Casimir bounds for a Heisenberg magnet on the infinite square lattice with pendant sites

Site i has spin sᵢ and spin vector Sᵢ (ħ = 1), for which its name also stands. Letters name the sites of a cell, subscripts give the cell's coordinates, and H is the sum of h over all translations. Enclose the ground-state energy per cell, e₀, for
  (a) h = 5a₀₀·a₁₀ + 5a₀₀·a₀₁ + 3a₀₀·b₀₀, with all spins 3/2
  (b) h = a₀₀·a₁₀ + a₀₀·a₀₁ + 4a₀₀·b₀₀, with all spins 1/2
  (c) h = 2a₀₀·a₁₀ + 2a₀₀·a₀₁ + 3a₀₀·b₀₀, with spin 5/2 on site a; 1/2 on site b

(a) Giving each term its own lowest eigenvalue, e₀ ≥ −195/4. Larger blocks can do better, and the addition of angular momenta solves some of them. Translates of a term count as the same term.

If the spins of two groups of sites add up to p ≥ q, the scalar product of their spin vectors is at least −q(p + 1). Allowing stars (a site with some of its neighbours), write h as the sum of the left sides in
  (1/2)a₀₀·b₀₀ ≥ −(1/2)·(3/2)·(5/2) = −15/8
  (5/2)a₁₁·(a₁₀ + a₀₁ + b₁₁ + a₂₁ + a₁₂) ≥ −(5/2)·(3/2)·(17/2) = −255/8
The shared terms add up: 1/2 + 5/2 = 3 for a₀₀·b₀₀; (5/2)·2 = 5 for a₀₀·a₀₁, a₀₀·a₁₀. So e₀ ≥ −135/4 = −33.75. Allowing bipartite blocks (two groups with every bond between them) gains nothing.

For an upper bound, take the state, repeated under the translations (x, y) with x + y even, with
  a₀₀ᶻ = b₀₁ᶻ = −3/2, a₁₀ᶻ = b₀₀ᶻ = 3/2
A bond between separate factors of the state gives ⟨Sᵢᶻ⟩⟨Sⱼᶻ⟩. Two cells give e₀ ≤ [5·(−3/2)·(3/2) + 5·(−3/2)·(3/2) + 3·(−3/2)·(3/2) + 5·(3/2)·(−3/2) + 5·(3/2)·(−3/2) + 3·(3/2)·(−3/2)]/2 = −117/4 = −29.25.

Hence −33.75 ≤ e₀ ≤ −29.25, a gap of 15% of the trial energy's depth below the spectrum's mean (at 0).

(b) Term by term, e₀ ≥ −9/2.

Allowing stars, write h as the sum of the left sides in
  (7/2)a₀₀·b₀₀ ≥ −(7/2)·(1/2)·(3/2) = −21/8
  (1/2)a₁₁·(a₁₀ + a₀₁ + b₁₁ + a₂₁ + a₁₂) ≥ −(1/2)·(1/2)·(7/2) = −7/8
Here 7/2 + 1/2 = 4 for a₀₀·b₀₀; (1/2)·2 = 1 for a₀₀·a₀₁, a₀₀·a₁₀. So e₀ ≥ −7/2 = −3.5. Allowing bipartite blocks gains nothing.

For an upper bound, take the state, repeated in every cell, with
  the singlet a₀₀·b₀₀ = −3/4
This gives ⟨h⟩ = 4·(−3/4) = −3.

Hence −3.5 ≤ e₀ ≤ −3, a gap of 17% of the trial energy's depth below the spectrum's mean (at 0).

(c) Term by term, e₀ ≥ −161/4.

Allowing stars, write h as the sum of the left sides in
  2a₀₀·b₀₀ ≥ −2·(1/2)·(7/2) = −7/2
  a₁₁·(a₁₀ + a₀₁ + b₁₁ + a₂₁ + a₁₂) ≥ −(5/2)·(23/2) = −115/4
Here 2 + 1 = 3 for a₀₀·b₀₀; 1·2 = 2 for a₀₀·a₀₁, a₀₀·a₁₀. So e₀ ≥ −129/4 = −32.25. Allowing bipartite blocks gains nothing.

For an upper bound, take the state, repeated under the translations (x, y) with x + y even, with
  a₀₀ᶻ = −5/2, a₁₀ᶻ = 5/2, b₀₀ᶻ = 1/2, b₀₁ᶻ = −1/2
Two cells give e₀ ≤ [2·(−5/2)·(5/2) + 2·(−5/2)·(5/2) + 3·(−5/2)·(1/2) + 2·(5/2)·(−5/2) + 2·(5/2)·(−5/2) + 3·(5/2)·(−1/2)]/2 = −115/4 = −28.75.

Hence −32.25 ≤ e₀ ≤ −28.75, a gap of 12% of the trial energy's depth below the spectrum's mean (at 0).